Is there a complete gap above band 3 of a hexagonal lattice with plane group p6mm?

An atom in the infinite continuum has H = −∇² + V with

V = 0.5 [cos x + cos y + cos(x − y)] − 0.3 [cos 2x + cos 2y + cos(2x − 2y)] − 0.2 [cos(3x − 2y) + cos(3x − y) + cos(2x − 3y) + cos(2x + y) + cos(x − 3y) + cos(x + 2y)].

The coordinates are the phases bᵢ·r of the cell's reciprocal basis, so ∇² = ∂x² + ∂x∂y + ∂y², with energies in units of ħ²b₁²/2m. Reciprocal vectors G = (h, j) have integer entries, and |G|² = h² + hj + j². Bound Δ = min E₄(k) − max E₃(k), over the whole Brillouin zone of the primitive cell.

Bounds are rounded outwards (lower ones down, upper ones up), and squared distances are rounded up. Percentages and bounds on Δ come from the printed numbers, unless marked “before rounding” or “by slope”.

Term by term V ≥ −(0.5×3 + 0.3×3 + 0.2×6) = −3.6, and subdividing the cell proves V ≥ v = −1.01. Treated as separate oscillators (uncertified), the wells give Δ ≈ 1.1.

well at (in units of π) | per primitive cell | V | curvatures κ | quanta √(2κ) | lowest level
(0, 1) | 3 | −1.00 | 0.550, 0.750 | 1.05, 1.22 | 0.14
(0, 0) | 1 | −0.60 | 5.25, 5.25 | 3.24, 3.24 | 2.64

Symmetry and time reversal leave 1/12 of the zone, a triangle with corners Γ = (0, 0), M = (1/2, 0) and K = (1/3, 1/3), where |k|² ≤ 1/3. Plane waves up to a cutoff give upper bounds. On the rest H(k) ≥ d(G) = (|G| − |k|max)² − 1.01. If every d exceeds 1.3, subtracting Σ V|G⟩⟨G|V/(d − 1.3) over them (Schur) gives a lower matrix, whose levels below 1.3 are lower bounds at every k. Where a coarse search puts the edges, the two matrices give:

G² up to | waves | least d | E₃ at Γ | E₄ at Γ
3 | 13 | (√4 − 0.577)² − 1.01 ≈ 1.0 | ≤ 0.519, no lower bound | ≤ 0.651, no lower bound
4 | 19 | (√7 − 0.577)² − 1.01 ≈ 3.3 | [0.477, 0.499] | [0.582, 0.650]
13 | 55 | (√16 − 0.577)² − 1.01 ≈ 10.7 | [0.49100, 0.49117] | [0.628152, 0.628173]
27 | 97 | (√28 − 0.577)² − 1.01 ≈ 21.2 | [0.491065, 0.491068] | [0.628158, 0.628162]

With 97 waves, the symmetry points and corners show that Δ ≤ 0.629 − 0.491 = 0.138:

k | levels for V = 0 | lower bands, roughly | E₃ | E₄
Γ | 0, 1 (×6) | −0.28, 0.49 | [0.491, 0.492] | [0.628, 0.629]
M | 1/4 (×2), 3/4 (×2) | −0.13, 0.03 | [0.435, 0.436] | [0.895, 0.896]
K | 1/3 (×3), 4/3 (×3) | −0.05, −0.05 | [0.374, 0.375] | [1.239, 1.240]

In between, use that H(k) − |k|² is affine in k. Cut the domain into six cells and freeze the three lowest states of each centre. Their top Ritz value is at least E₃ and convex in k, so the corners prove E₃ ≤ 0.522:

corners | top Ritz value there
Γ, (1/8, 0), (1/24, 1/24) | 0.522, 0.490, 0.493
(1/24, 1/24), (1/8, 0), (1/12, 1/12) | 0.493, 0.493, 0.484
(1/12, 1/12), (1/4, 0), (1/6, 1/6) | 0.491, 0.490, 0.458
(1/8, 0), (1/4, 0), (1/12, 1/12) | 0.487, 0.473, 0.497
(1/6, 1/6), M, K | 0.468, 0.509, 0.413
(1/4, 0), M, (1/6, 1/6) | 0.477, 0.465, 0.483

For E₄, cut the domain afresh, and in each cell add to the lower matrix a large multiple of the projector on the centre's three lowest states. That has rank three, so the least eigenvalue μ is still at most E₄. For any point c, μ − |k − c|² is concave in k, so its least value at the corners bounds the whole cell. With rounded entries this gives E₄ ≥ 0.602:

corners | μ there | c | squared distance to c | least difference
Γ, (1/8, 0), (1/24, 1/24) | 0.602, 0.742, 0.679 | Γ | 0, 0.016, 0.006 | 0.602
(1/24, 1/24), (1/8, 0), (1/12, 1/12) | 0.680, 0.740, 0.771 | (1/24, 1/24) | 0, 0.006, 0.006 | 0.680
(1/12, 1/12), (1/4, 0), (1/6, 1/6) | 0.770, 0.847, 0.936 | (1/12, 1/12) | 0, 0.021, 0.021 | 0.770
(1/8, 0), (1/4, 0), (1/12, 1/12) | 0.747, 0.868, 0.760 | (1/8, 0) | 0, 0.016, 0.006 | 0.747
(1/6, 1/6), M, K | 0.936, 0.825, 1.203 | M | 0.084, 0, 0.084 | 0.825
(1/4, 0), M, (1/6, 1/6) | 0.863, 0.876, 0.906 | (0.35, 0) | 0.010, 0.023, 0.031 | 0.853

Conversely, E₃ ≥ 0.4910652 at Γ and E₄ ≤ 0.6281611 there too, so Δ ≤ 0.1370959. The slack is the distance to that, as a share of its size. Now bisect the worst cell repeatedly, each half keeping its parent's bound if that is better. Here the corner values and distances aren't rounded. For comparison, the last column uses only that √(E + 1.01) has slope at most 1 in k, with at least as many cells.

cells | max E₃ ≤ | min E₄ ≥ | Δ ≥ | slack | time | Δ ≥, by slope
1 + 1 | 0.653 | 0.576 | −0.077 | 156% | 10 ms | −1.290
6 + 6 | 0.522 | 0.602 | 0.080 | 42% | 64 ms | −0.348
24 + 24 | 0.49157 | 0.62815 | 0.13658 | 0.38% | 0.3 s | −0.020
100 + 24 | 0.4910673 | 0.6281578 | 0.1370905 | 0.0039% | 0.5 s | 0.085

So 0.1370905 ≤ Δ ≤ 0.1370959, and the gap is complete. Before rounding, the cutoff's uncertainty in the two levels behind the upper bound makes up 92% of this interval. Discarding the cells whose bounds rule them out puts the maximum within 0.0079 of Γ and the minimum within 0.00057 of Γ, up to symmetry. The oscillator estimate is about 8.0 times the gap.

The same proof at other depths gives:

V scaled by | max E₃ | min E₄ | Δ
0.25 | [0.891, 0.892] | [0.775, 0.776] | [−0.117, −0.115]
0.5 | [0.768, 0.769] | [0.819, 0.820] | [0.050, 0.052]
0.75 | [0.634, 0.635] | [0.724, 0.725] | [0.089, 0.091]
1 | [0.4910652, 0.4910673] | [0.6281578, 0.6281611] | [0.1370905, 0.1370959]

The gap opens between 0.25 and 0.5 times this depth.